Closed-walk bounds for the Γ-matrix Kitaev model on a bond-depleted simple cubic lattice, K = (1, 1, 1)

Spins 3/2, each with five anticommuting Hermitian matrices Γ that square to 1, sit on an infinite simple cubic lattice with 1/3 of its bonds removed. Its 3D cell has two sites (A, B), and A(1,0,0) is A shifted by (1,0,0) cells. Each cell's four bonds form three symmetry classes:
class 1, K₁ = 1: A–A(1,0,0) (making chains)
class 2, K₂ = 1: A–B(0,1,0), A–B(0,0,1) (making chains)
class 3, K₃ = 1: A–B (making dimers)
A site uses a different Γ for each of its bonds in H = Σ K ΓᵢΓⱼ. Bound the ground-state energy per site, e, without assuming a flux sector.

Bounds are rounded outwards (lower ones down, upper ones up). Gaps come from the printed bounds.

Kitaev's mapping turns H into free Majorana fermions with conserved bond signs uᵢⱼ = −uⱼᵢ = ±1. For the best signs, e = −⟨|ε|⟩/2, averaged over the eigenvalues ε of Mᵢⱼ = iKuᵢⱼ. Row sums show |ε| ≤ 5. The moments μₙ = ⟨εⁿ⟩ count closed walks, and odd loops cancel against their reverses. Let w₁, w₂, w₃, w₄, w₅, w₆, w₇ be the mean product of iu around these loops, from −1 (π flux) to 1:
w₁: A–A(1,0,0)–B(1,1,0)–A(1,1,0)–A(0,1,0)–B(0,1,0), two hexagons a cell
w₂: A–A(1,0,0)–B(1,1,0)–A(1,1,−1)–A(0,1,−1)–B(0,1,0), one hexagon a cell
w₃: A–B(0,1,0)–A(0,1,0)–B(0,1,1)–A(0,0,1)–B(0,0,1), one hexagon a cell
w₄: A–A(1,0,0)–B(1,1,0)–A(1,1,0)–A(0,1,0)–B(0,1,1)–A(0,0,1)–B(0,0,1), four octagons a cell
w₅: A–A(1,0,0)–A(2,0,0)–B(2,1,0)–A(2,1,0)–A(1,1,0)–A(0,1,0)–B(0,1,0), two octagons a cell
w₆: A–B(0,1,0)–A(0,1,0)–A(1,1,0)–B(1,1,1)–A(1,0,1)–A(0,0,1)–B(0,0,1), two octagons a cell
w₇: A–A(1,0,0)–A(2,0,0)–B(2,1,0)–A(2,1,−1)–A(1,1,−1)–A(0,1,−1)–B(0,1,0), one octagon a cell
With ΣK² = 5 at A and 3 at B,
  μ₂ = 4
  μ₄ = 30
  μ₆ = 268 + 12w₁ + 6w₂ + 6w₃
  μ₈ = 2606 + 320w₁ + 160w₂ + 144w₃ + 32w₄ + 16w₅ + 16w₆ + 8w₇
  μ₁₀ = 26664 + 5920w₁ + 2960w₂ + 2520w₃ + 1040w₄ + 560w₅ + 520w₆ + 280w₇ + 540v
where −1 ≤ v ≤ 1 averages the 54 further loops a cell that 10 steps can trace.

Cauchy–Schwarz gives e ≥ −√μ₂/2 ≥ −1.0000. An even polynomial that touches t = |ε| from above at 3/2 and 3 uses more:
  8019 + 6075t² − 432t⁴ + 16t⁶ − 13122t = (2t − 3)²(t − 3)²(99 + 36t + 4t²) ≥ 0.
Averaging gives 13122⟨|ε|⟩ ≤ 23647 + 192w₁ + 96w₂ + 96w₃, which is at most 24031, at w₁ = 1, w₂ = 1 and w₃ = 1. So e ≥ −24031/26244 > −0.9157.

For a trial sector, take u = 1 along each bond as listed. Then w₁ = 1, w₂ = 1, w₃ = 1, w₄ = 1, w₅ = 1, w₆ = 1 and w₇ = 1, and this sector has μ₄ = 30 and μ₆ = 292. Hölder's inequality gives e ≤ −√(μ₂³/μ₄)/2 ≤ −0.7302, and polynomials under |ε| of degree 8, 12 and 32 give −0.8153, −0.8418 and −0.8698. An uncertified band sum is −0.8750.

Any even polynomial above |ε| on [0, 5] bounds e from below once every loop is given its worst flux. A linear program picks one of each degree, and Sturm's theorem checks it. An entry keeps the bound of an earlier polynomial, of the same or a lower degree, where that is higher. The last two columns describe the uncertified optimum, and like the gap they use the loop relations.
degree | loop types | e ≥ | with loop relations | relative gap to −0.8698 | touches at t | w₁, w₂, w₃, w₄
2 | 0 | −1.0000 | −1.0000 | 15% | 2.0 | –
4 | 0 | −0.9618 | −0.9618 | 11% | 1.8, 5.0 | –
6 | 3 | −0.9131 | −0.9131 | 5.0% | 1.4, 3.2 | 1, 1, 1
8 | 7 | −0.9098 | −0.9060 | 4.2% | 1.3, 3.1, 5.0 | 1, 1, 1, 1
10 | 29 | −0.9042 | −0.8921 | 2.6% | 1.0, 2.5, 3.7 | 1, 1, 1, 1
12 | 118 | −0.9042 | −0.8897 | 2.3% | 0.9, 2.4, 3.6, 5.0 | 1, 1, 1, 1
Two loops of type 1 merge into one of type 5, whose sign is their product. That relation requires 2w₁ − w₅ ≤ 1. Without the relations, the optimum at degree 8 has w₁ = 1 and w₅ = −1, which makes the left side 3.

The best lower bound is the table's entry for degree 12 with loop relations, from a separate polynomial that isn't printed. So −0.8897 ≤ e ≤ −0.8698. The 0.0199 between the bounds is too wide for this energy argument to fix the sign of w₁, w₂ or w₃. Only w₁, w₂ and w₃ were tested in this way.